Bound states of a waveguide dead end with one lead

· · · · · A · · · ·
· · · · · B C · D ·
· · · · E F G H I J
← K L · · M N · · ·
· O P Q R S T · · ·

The lettered columns are 3, 4, 4, 3, 3, 5, 3, 4 and 3 wide, and the rows, from the top, 5, 4, 4, 5 and 5 high. The arrow continues its row or column to infinity. With hard walls, bound the eigenvalues λₙ of −∇² below the continuum.

Bounds are rounded outwards (lower ones down, upper ones up). Gaps and binding energies come from the printed numbers.

The lead is 5 wide, so the continuum's edge is π²/25 = 0.3947842. Hersch's method gives each shared border its own number p, and adds p∫ψ² over that border to the energy on one side and −p∫ψ² on the other, which changes nothing in total. Each piece then separates into intervals with these Robin coefficients at their ends (∞ at walls), and λ₁ is at least the lowest piece's level. The table gives each interval's two coefficients and its ground state, with rounded constants and coordinates measured within the piece, and adds up the exact levels, each rounded down.

piece | x ends: ground state | y ends: ground state | level ≥
A | (∞, ∞): sin(πx/3) | (−0.97, ∞): sinh(0.970(5−y)) | 1.096 − 0.941 = 0.155
B | (∞, −0.11): sin(0.442x) | (−0.26, 0.97): sinh(0.198(4−y) + 0.21) | 0.195 − 0.040 = 0.155
C | (0.11, ∞): sin(0.372(5−x)) | (−0.23, ∞): sin(0.121(4−y)) | 0.138 + 0.014 = 0.152
D | (∞, ∞): sin(πx/4) | (−0.68, ∞): sinh(0.674(4−y)) | 0.616 − 0.455 = 0.161
E | (∞, −0.7): sinh(0.676x) | (∞, ∞): sin(πy/4) | −0.458 + 0.616 = 0.158
F | (0.7, −0.11): sin(0.272x + 0.37) | (0.11, 0.26): cos(0.280y − 0.37) | 0.073 + 0.078 = 0.151
G | (0.11, 0.67): sin(0.300(5−x) + 0.42) | (0.07, 0.23): cos(0.252y − 0.27) | 0.090 + 0.063 = 0.153
H | (−0.67, 0.46): cosh(0.674(3−x) + 0.83) | (∞, ∞): sin(πy/4) | −0.455 + 0.616 = 0.161
I | (−0.46, 0.7): sinh(0.455(4−x) + 0.78) | (∞, 0.68): sin(0.604y) | −0.207 + 0.364 = 0.157
J | (−0.7, ∞): sinh(0.676(3−x)) | (∞, ∞): sin(πy/4) | −0.458 + 0.616 = 0.158
K | (0.49, −0.17): sin(0.133x + 0.26) | (0.11, ∞): sin(0.372(5−y)) | 0.017 + 0.138 = 0.155
L | (0.17, ∞): sin(0.478(4−x)) | (−0.31, ∞): sinh(0.272(5−y)) | 0.228 − 0.074 = 0.154
M | (∞, −0.14): sin(0.415x) | (0.04, −0.11): cosh(0.144y + 0.29) | 0.172 − 0.021 = 0.151
N | (0.14, ∞): sin(0.384(5−x)) | (0.15, −0.07): sin(0.0696y + 0.43) | 0.147 + 0.004 = 0.151
O | (∞, −0.22): sin(0.325x) | (∞, −0.11): sin(0.222y) | 0.105 + 0.049 = 0.154
P | (0.22, −0.2): sinh(0.195x + 1.4) | (∞, 0.31): sin(0.437y) | −0.039 + 0.191 = 0.152
Q | (0.2, −0.48): cosh(0.488x + 0.44) | (∞, ∞): sin(πy/5) | −0.239 + 0.394 = 0.155
R | (0.48, −0.49): cosh(0.491x + 2.3) | (∞, ∞): sin(πy/5) | −0.241 + 0.394 = 0.153
S | (0.49, −0.07): sin(0.271x + 0.51) | (∞, −0.04): sin(0.286y) | 0.073 + 0.082 = 0.155
T | (0.07, ∞): sin(0.353(5−x)) | (∞, −0.15): sin(0.169y) | 0.124 + 0.028 = 0.152

The lead at K, with p = −0.49, has π²/25 − 0.49² ≥ 0.154. So λ₁ ≥ 0.151.

Cutting off a lead 1.5 widths down with a Robin wall of coefficient κ leaves a tail that costs at least its threshold minus κ². So λₙ is at least the smaller of that and the cut region's n-th level, which finite elements bound by Lehmann–Goerisch. The same functions, with tails that decay at the rate κ, give upper bounds. Binding is the edge minus the upper bound.

n | κ | lower | upper | binding/edge | gap/binding
1 | 0.4816 | 0.162753 | 0.162755 | 58.8% | 0.00086%
2 | 0.3857 | 0.245913 | 0.245916 | 37.7% | 0.0020%
3 | 0.3823 | 0.248521 | 0.248524 | 37.0% | 0.0021%
4 | 0.05902 | 0.3912919 | 0.3912971 | 0.88% | 0.15%

Neumann cuts at the arrows' tails leave level 5 at or above 0.4178, so exactly four levels lie below the edge. The maps give the trial probabilities in percent (uncertified), with the sign of ψ, or ± where both signs matter.

n = 1, with under 1% in the lead:
 ·  ·  ·  · <1  ·  ·  ·  ·
 ·  ·  ·  ·  2  6  · <1  ·
 ·  ·  ·  1 12 29  1 <1 <1
<1 <1  ·  · 11 29  ·  ·  ·
<1 <1 <1 <1  3  6  ·  ·  ·

n = 2, with 1% in the lead:
  ·   ·   ·   ·  <1   ·   ·   ·   ·
  ·   ·   ·   ·  −3  −7   ·  <1   ·
  ·   ·   ·  <1  −5 −13  <1  <1  <1
 +4  +5   ·   ·  +5 +12   ·   ·   ·
 +3  +7  +1  +2 +13 +19   ·   ·   ·

n = 3, with 3% in the lead (rounding makes the sum 99%):
  ·   ·   ·   ·  <1   ·   ·   ·   ·
  ·   ·   ·   ·  +1  +2   ·  <1   ·
  ·   ·   ·  <1  +1  +3  <1  <1  <1
+18 +20   ·   ·  −1  −3   ·   ·   ·
+11 +26  +2  <1  −3  −5   ·   ·   ·

n = 4, with 6% in the lead:
  ·   ·   ·   ·  <1   ·   ·   ·   ·
  ·   ·   ·   ·  −5 −12   ·  <1   ·
  ·   ·   ·  <1  ±2  ±6  <1  <1  <1
 +2  +1   ·   ·  +5 +18   ·   ·   ·
 <1  −2  −8 −11 −15  −7   ·   ·   ·